A waveguide of width 3 with one bulge

x | 0 | 4 | 8 | 10 | 16 | 18 | 24 | 28
ceiling | 3 | 1 | 3 | 5 | 6 | 3 | 2 | 3
floor | 0 | 0 | 0 | 0 | 0 | 0 | 0 | 0

Two hard walls run straight between these heights, and level beyond them. Bound the eigenvalues λₙ of −∇² below the continuum.

Bounds are rounded outwards (lower ones down, upper ones up), and all levels with the potential V are rounded down. Gaps and percentages come from the printed numbers.

The continuum's edge is π²/9 = 1.096623. A cross-section of width w costs at least V = π²/w², so the lowest level of −f″ + Vf is a lower bound. Trial states f(x) times the local transverse ground state instead see W = V + (π²(a² + ab + b²)/3 + (a − b)²/4)/w², where a and b are the floor's and ceiling's slopes. So every level of −f″ + Wf is an upper bound (Born–Huang).

x | w | a, b | Ww²
0 to 4 | 3 to 1 | 0, −1/2 | 13π²/12 + 1/16 = 10.75
4 to 8 | 1 to 3 | 0, 1/2 | 13π²/12 + 1/16 = 10.75
8 to 10 | 3 to 5 | 0, 1 | 4π²/3 + 1/4 = 13.41
10 to 16 | 5 to 6 | 0, 1/6 | 109π²/108 + 1/144 = 9.968
16 to 18 | 6 to 3 | 0, −3/2 | 7π²/4 + 9/16 = 17.83
18 to 24 | 3 to 2 | 0, −1/6 | 109π²/108 + 1/144 = 9.968
24 to 28 | 2 to 3 | 0, 1/4 | 49π²/48 + 1/64 = 10.09

At the energy edge − κ², the solution that decays on the left starts with f′/f = κ. By Sturm, a level lies lower exactly if f has a node or ends with f′/f < −κ. In unit steps, integrate with each step's least V at κ = 0.85, and with its largest W at κ = 0.78. The integration carries unrounded values.

to x | w there | least V | f′/f | largest W | f′/f
1 | 5/2 | 1.097 | 0.850 | 1.721 | 1.069
2 | 2 | 1.579 | 1.067 | 2.689 | 1.459
3 | 3/2 | 2.467 | 1.423 | 4.780 | 2.060
4 | 1 | 4.386 | 1.991 | 10.755 | 3.202
5 | 3/2 | 4.386 | 2.003 | 10.755 | 3.204
6 | 2 | 2.467 | 1.473 | 4.780 | 2.086
7 | 5/2 | 1.579 | 1.134 | 2.689 | 1.509
8 | 3 | 1.097 | 0.896 | 1.721 | 1.148
9 | 4 | 0.617 | 0.612 | 1.490 | 1.019
10 | 5 | 0.395 | 0.394 | 0.838 | 0.696
11 | 31/6 | 0.370 | 0.279 | 0.399 | 0.352
12 | 16/3 | 0.347 | 0.196 | 0.373 | 0.170
13 | 11/2 | 0.326 | 0.123 | 0.350 | 0.022
14 | 17/3 | 0.307 | 0.049 | 0.330 | −0.143
15 | 35/6 | 0.290 | −0.036 | 0.310 | −0.391
16 | 6 | 0.274 | −0.145 | 0.293 | −1.033
17 | 9/2 | 0.274 | −0.292 | 0.881 | −8.2
18 | 3 | 0.487 | −0.254 | 1.982 | node
19 | 17/6 | 1.097 | 0.420 | 1.242 | –
20 | 8/3 | 1.229 | 0.822 | 1.402 | –
21 | 5/2 | 1.388 | 0.980 | 1.595 | –
22 | 7/3 | 1.579 | 1.084 | 1.831 | –
23 | 13/6 | 1.813 | 1.188 | 2.123 | –
24 | 2 | 2.102 | 1.305 | 2.492 | –
25 | 9/4 | 1.950 | 1.259 | 2.523 | –
26 | 5/2 | 1.579 | 1.115 | 1.993 | –
27 | 11/4 | 1.305 | 0.985 | 1.615 | –
28 | 3 | 1.097 | 0.873 | 1.334 | –

The first ends above −0.85 with no node, so no level is below 0.3741. The second has a node, so λ₁ ≤ 0.4883. These and finer steps give these levels, where with V only the first is a bound:

step | levels with V | with W
1 | 0.3918, 0.6241, 0.9548 | 0.4758, 0.8608
1/4 | 0.4085, 0.6640, 1.0217 | 0.4528, 0.7940
1/32 | 0.4140, 0.6777, 1.0447 | 0.4471, 0.7777

Cutting off a lead 1.5 widths down with a Robin wall of coefficient κ leaves a tail that costs at least its threshold minus κ². So λₙ is at least the smaller of that and the cut region's n-th level, which finite elements bound by Lehmann–Goerisch. The same functions, with tails that decay at the rate κ, give upper bounds. Binding is the edge minus the upper bound.

n | κ | lower | upper | binding/edge | gap/binding
1 | 0.8109 | 0.438789 | 0.438790 | 60.0% | 0.00015%
2 | 0.5895 | 0.748928 | 0.748930 | 31.7% | 0.00058%

Neumann cuts at x = 0 and 28 leave level 3 at or above 1.127, so exactly two levels lie below the edge. Of the binding energies of the first two, in steps of 1/32, V gives 104% and 120%, and W gives 99% and 92%. The stepped V also has one spurious level.